Temple and Schur bounds for Ni₄ as a butterfly

All 4 sites are Ni²⁺ (s = 1). H = Σ J Sᵢ·Sⱼ over 5 bonds (model values, cm⁻¹):
J = 14 on 2–3
J = 12 on 1–3
J = 10 on 1–2
J = 4 on 1–4, 2–4
Bound E(S), the lowest energy of total spin S, and find the ground state's spin.

Bounds are rounded outwards (lower ones down, upper ones up), and the squared elements w and the terms of Schur's sum are rounded up. Errors and differences come from the printed numbers.

With S(…) summing spins, H is H₀ = 10 S₁·S₂ + 12 S(1,2)·S₃ + 4 S(1,2,3)·S₄ plus V = 2 S₂·S₃ − 4 S₃·S₄. If S(1,2) and S(1,2,3) have spins a and b, H₀ has Kambe's levels ε = −a(a+1) + 4 b(b+1) + 2 S(S+1) − 36. Piece by piece,
  2 S₂·S₃ ≥ −2×1×(1 + 1) = −4
  −4 S₃·S₄ ≥ −4×1×1 = −4
So V ≥ −4 − 4 = −8.

By Weyl, a sector's nth level is at least its nth ε − 8; ρ is this bound for n = 2. Its first Kambe state has ⟨H⟩ = η ≥ E, where each bond of V adds J × projection factors × the dot product of the groups it joins. V's squared elements w to other states follow from 6j symbols, and only nonzero ones are listed. Temple gives E ≥ η − Σw/(ρ − η) if η < ρ. The Schur complement gives E ≥ L if L < ρ and Σ w/(ε − 8 − L) ≤ η − L.

S = 0, 3 multiplets: (a, b) = (2, 1) at ε = −34, (1, 1) at −30, (0, 1) at −28.
  η = −34 + 2×(1/2)×(−3) − 4×(−1/2)×(−2) = −41, and ρ = −38.
  To (1, 1) at −30: w = 2²×5/12 < 1.667
  Temple: E ≥ −41 − 1.667/3 ≥ −41.556.
  Schur: L = −41.48 works, as 1.667/3.48 ≤ 0.4791 ≤ 0.48.

S = 1, 6 multiplets: (a, b) = (1, 0) at ε = −34, (2, 1) at −30, (1, 1) at −26, (0, 1) at −24, …
  η = −34 + 2×(1/2)×(−2) + 0 = −36, and ρ = −38.
  To (1, 1) at −26: w = 4²×4/3 < 21.334
  Temple fails, as η ≥ ρ.
  Schur: L = −39.726 works, as 21.334/5.726 ≤ 3.72582 ≤ 3.726.

Diagonalization certifies −41.1202 ≤ E(0) ≤ −41.1201. Errors from that upper end, relative to η − E ≈ −41 + 41.1201 = 0.1201, with Schur and Ritz keeping the lowest Kambe states exactly:
  Weyl: ≥ −42 (733%)
  Temple: ≥ −41.556 (363%)
  1 state: ≥ −41.48 (300%), ≤ −41 (100%)
  2 states: ≥ −41.1274 (6.1%), ≤ −41.1180 (1.7%)
Second-order perturbation theory, −41 − 1.667/4 ≈ −41.417, is too low by 247% of η − E.

For other spins Weyl gives E(2) ≥ −30 from (2, 1), E(3) ≥ −2 from (2, 2), E(4) ≥ 38 from (2, 3). So S = 0 is lowest, by between −39.726 + 41.1201 = 1.3941 and −36 + 41.1202 = 5.1202 cm⁻¹.